Quantum Max Cut on a 4-regular graph with 5 vertices and 10 edges, with weights

On 5 qubits, hᵢⱼ = (1 − SWAPᵢⱼ)/2 projects on a singlet. Bound the top eigenvalue λ of Σ w hᵢⱼ over the 10 edges:
w = 3 on 1–3, 2–4, 2–5, 4–5
w = 2 on 2–3, 3–4, 3–5
w = 1 on 1–2, 1–4, 1–5

Bounds are rounded outwards (lower ones down, upper ones up). Percentages come from the printed bounds, and the share of λ that the matching achieves is rounded down.

Any state's score bounds λ from below. A maximum cut, {1,4,5} | {2,3}, misses 1–4, 1–5, 2–3, 4–5, and scores 14/2 as a product state. Singlets on the matching 1–3, 2–5 leave 1/4 on the other edges, and score 6 + 15/4 = 9.75.

From above, a star of d edges has Σh ≤ (d+1)/2, so the positive parts of 2⟨h⟩ − 1 form a fractional matching. Its dual, yᵢ + yⱼ ≥ w with y = 3 on {3} and 3/2 on {2,4,5} (0 elsewhere), gives λ ≤ (21 + 7.5)/2 = 14.25.

Squares of Hermitian operators are nonnegative, and expand by h² = h and {hᵢⱼ, hᵢₖ} = (hᵢⱼ + hᵢₖ − hⱼₖ)/2. Images are under the 6 symmetries generated by (4 5) and (2 4).
  (9 − 6h₁₃ − 4(h₂₃ + h₃₄ + h₃₅))² = 81 − 36h₁₃ − 28(h₂₃ + h₃₄ + h₃₅) − 12(h₁₂ + h₁₄ + h₁₅) − 8(h₂₄ + h₂₅ + h₄₅), weight 3
  (3 − 2(h₁₂ + h₁₃ + h₂₃))² = 9 − 6(h₁₂ + h₁₃ + h₂₃), weight 2, 3 images
  (3 − 2(h₂₄ + h₂₅ + h₄₅))² = 9 − 6(h₂₄ + h₂₅ + h₄₅), weight 20
The weighted sum is ≥ 0, with constant 3×81 + 3×2×9 + 20×9 = 477. Each coefficient of −h should reach 48w:
  1–2, 1–4, 1–5: 3×12 + 2×6 = 48
  1–3: 3×36 + 3×2×6 = 144
  2–3, 3–4, 3–5: 3×28 + 2×6 = 96
  2–4, 2–5, 4–5: 3×8 + 20×6 = 144
So λ ≤ 477/48 = 9.9375.

Diagonalization certifies 9.86602 ≤ λ ≤ 9.86603. Measured from the lower end, the stars are 44% off and these squares 0.72%. At level k of a hierarchy, a semidefinite program finds the best sum of squares of degree-k polynomials in Paulis or swaps:
  Pauli level 1 (4 moments): λ ≤ 11.0001, 11% off
  swap level 1 (8 moments): λ ≤ 9.9054, 0.40% off
  Pauli level 2 (8 moments): λ ≤ 9.86603, <0.001% off
  swap level 2 (8 moments): λ ≤ 9.86603, <0.001% off

Uncertified ⟨h⟩ at swap level 1 (in brackets, one of several top eigenstates, symmetrized), for one edge of each symmetry class: 0.25 (0.19) on 1–2, 0.89 (0.93) on 1–3, 0.33 (0.33) on 2–3, 0.50 (0.50) on 2–4. The relaxation puts 4.125 on the 10 pairs within {1…5}, where a total spin ≥ 1/2 allows (5 − 1)(5 + 3)/8 = 4. That constraint alone gives 9.86603, closing over 99% of the gap.

Total spin 5/2 scores 0. For each lower total spin S, the top eigenvalue, and its bound from swap level 1 with ⟨hS²⟩ = S(S+1)⟨h⟩ imposed:
  S = 3/2, irrep [4,1], dimension 5 − 1 = 4: 6; bound 6.001
  S = 1/2, irrep [3,2], dimension 10 − 5 = 5: x/2 ≈ 9.866, where x² − 36x + 321 = 0; bound 9.867
Only S = 1/2 has a bound reaching λ.

By the printed squares alone, the matching achieves 9.75/9.9375 ≥ 98.1% of λ.